Certifying the spin gap of a C₁₀H₁₀ cation with one triangle in the Hubbard model

The neutral parent is C₁₀H₁₀, with the SMILES [CH2]C(=C)C1=C(C([CH2])=C)C1=C. Its 10 carbons, numbered in that order, have one π orbital each, and the 10 bonds are 1–2–3, 4–5–6–7, 9–10, 2–4, 4–9, 5–9 and 6–8. The Hamiltonian is H = −t Σ hᵢⱼ + U Σ nᵢ↑nᵢ↓, where hᵢⱼ = Σσ (c†ᵢσ cⱼσ + h.c.) hops along a bond. Here t = 1 and U = 2, so energies are in units of t.

For nine π electrons in this finite lattice model, E(S) is the lowest energy with total spin S. Which spin lies lowest, and by how much?

Bounds are rounded outwards (lower ones down, upper ones up). Gaps and ratios come from the rounded numbers.

The Hückel levels are −2.521, −1.618, −1.284, −0.272, 0 (twice), 0.618, 1.231, 1.846 and 2, so nine free electrons leave an open shell, with one in the two orbitals at 0. That level is spanned by |1⟩ − |3⟩ and |7⟩ − |8⟩, which share no atom. The table has the first four of the five possible spins.

S | multiplets | free electrons | E(S) ≤ (Lanczos vector)
1/2 | 27,720 | −11.39 | −8.3622
3/2 | 19,800 | −11.12 | −8.3805
5/2 | 4,950 | −9.22 | −7.0326
7/2 | 440 | −6.37 | −5.1433

The trial states suggest Δ = E(1/2) − E(3/2) ≈ 0.0183, but a positive lower bound on Δ needs a lower bound on E(1/2) above −8.3805. We minimize ⟨H⟩ over moments for which ⟨A†B⟩ is a positive semidefinite matrix, and verify the dual solution in interval arithmetic. The sector enters as ⟨A†Z⟩ = 0 for Z = Σnᵢ − 9 and the total Sᶻ − S and S⁺, which annihilate a multiplet's top state. Moments are averaged over the eight permutations of the atoms that preserve H. Rung 0 draws A and B from 1, cᵢσ, nᵢ, nᵢ↑nᵢ↓, cᵢ↑cᵢ↓ and the spins Sᵢ, and each later rung adds a family, all together with adjoints, spin-rotated images and i ↔ j.

rung | added | moments | seconds | E(1/2) ≥ | E(3/2) ≥ | Δ ≥ | Δ ≤
0 | – | 224 and 224 | 0.3 | −11.2341 | −11.1179 | −2.8536 | 2.7557
1 | nᵢ↓cᵢ↑ on the 10 atoms | 318 and 318 | 0.5 | −9.0268 | −8.6269 | −0.6463 | 0.2647
2 | Sᶻᵢcⱼ↑ + S⁻ᵢcⱼ↓ on the 10 bonds | 643 and 643 | 1.7 | −8.6199 | −8.4750 | −0.2394 | 0.1128
3 | Sᶻᵢcₖ↑ + S⁻ᵢcₖ↓ on the 12 pairs i, k two bonds apart | 1284 and 1284 | 9.2 | −8.4805 | −8.4357 | −0.1000 | 0.0735
4 | c†ⱼ↓cᵢ↑cᵢ↓ on the 10 bonds | 1909 and 1909 | 19 | −8.4682 | −8.4264 | −0.0877 | 0.0642
5 | nᵢcⱼ↑ on the 10 bonds | 2654 and 2654 | 37 | −8.4355 | −8.4012 | −0.0550 | 0.0390
6 | c†c and cc on all 45 pairs (the D, Q and G conditions) | 4001 and 4001 | 133 | −8.4114 | −8.3951 | −0.0309 | 0.0329

No rung proves Δ > 0: the last leaves 0.0492 between the bounds on E(1/2), which is 2.7 times the expected gap. The differences of each rung's two lower bounds, −0.3999, −0.1449, −0.0448, −0.0418, −0.0343 and −0.0163 from rung 1 on, are only estimates, and rungs 1, 2, 3, 4, 5 and 6 have the sign opposite to the trial states'.

Fixing Sᶻ = 1/2 alone could never prove this order, since the quartet has such a component too. At rung 4 the bound with no condition on the spin is −8.4767, against −8.4682 for S = 1/2.

Some uncertified moments at rung 6, beside the symmetry-averaged trial states', are:

moment | S = 1/2, optimum | S = 1/2, trial | S = 3/2, optimum | S = 3/2, trial
⟨Sᶻ₁⟩ | 0.068 | 0.015 | 0.302 | 0.302
⟨Sᶻ₂⟩ | −0.018 | −0.008 | −0.065 | −0.067
⟨Sᶻ₄⟩ | 0.031 | 0.053 | 0.048 | 0.048
⟨Sᶻ₉⟩ | −0.012 | −0.011 | −0.022 | −0.024
⟨Sᶻ₁₀⟩ | 0.212 | 0.364 | 0.349 | 0.353
⟨h₁₂⟩ | 1.173 | 1.191 | 1.179 | 1.185
⟨h₂₄⟩ | 0.797 | 0.768 | 0.793 | 0.782
⟨h₄₅⟩ | 1.118 | 1.121 | 1.121 | 1.131
⟨h₄₉⟩ | 1.023 | 1.053 | 1.029 | 1.033
⟨h₉,₁₀⟩ | 1.042 | 0.991 | 1.041 | 1.037
electrons per orbital at −1.284 | 1.900 | 1.898 | 1.907 | 1.912
electrons per orbital at −0.272 | 1.010 | 0.988 | 0.991 | 0.991
electrons per orbital at 0.000 | 0.992 | 1.000 | 1.000 | 1.000
electrons per orbital at 0.618 | 0.087 | 0.085 | 0.078 | 0.069
electrons per orbital at 1.231 | 0.064 | 0.062 | 0.064 | 0.065

For other values of U the first rungs give these lower bounds on Δ.

U | E(3/2) ≤ | E(1/2) ≤ | difference | rung 1 | rung 2 | rung 3 | rung 4
1 | −9.599 | −9.582 | 0.017 | −0.382 | −0.142 | −0.059 | −0.050
4 | −6.685 | −6.672 | 0.013 | −1.029 | −0.411 | −0.216 | −0.191
8 | −5.008 | −5.002 | 0.006 | −1.333 | −0.540 | −0.342 | −0.294
16 | −3.848 | −3.846 | 0.002 | −1.425 | −0.562 | −0.388 | −0.320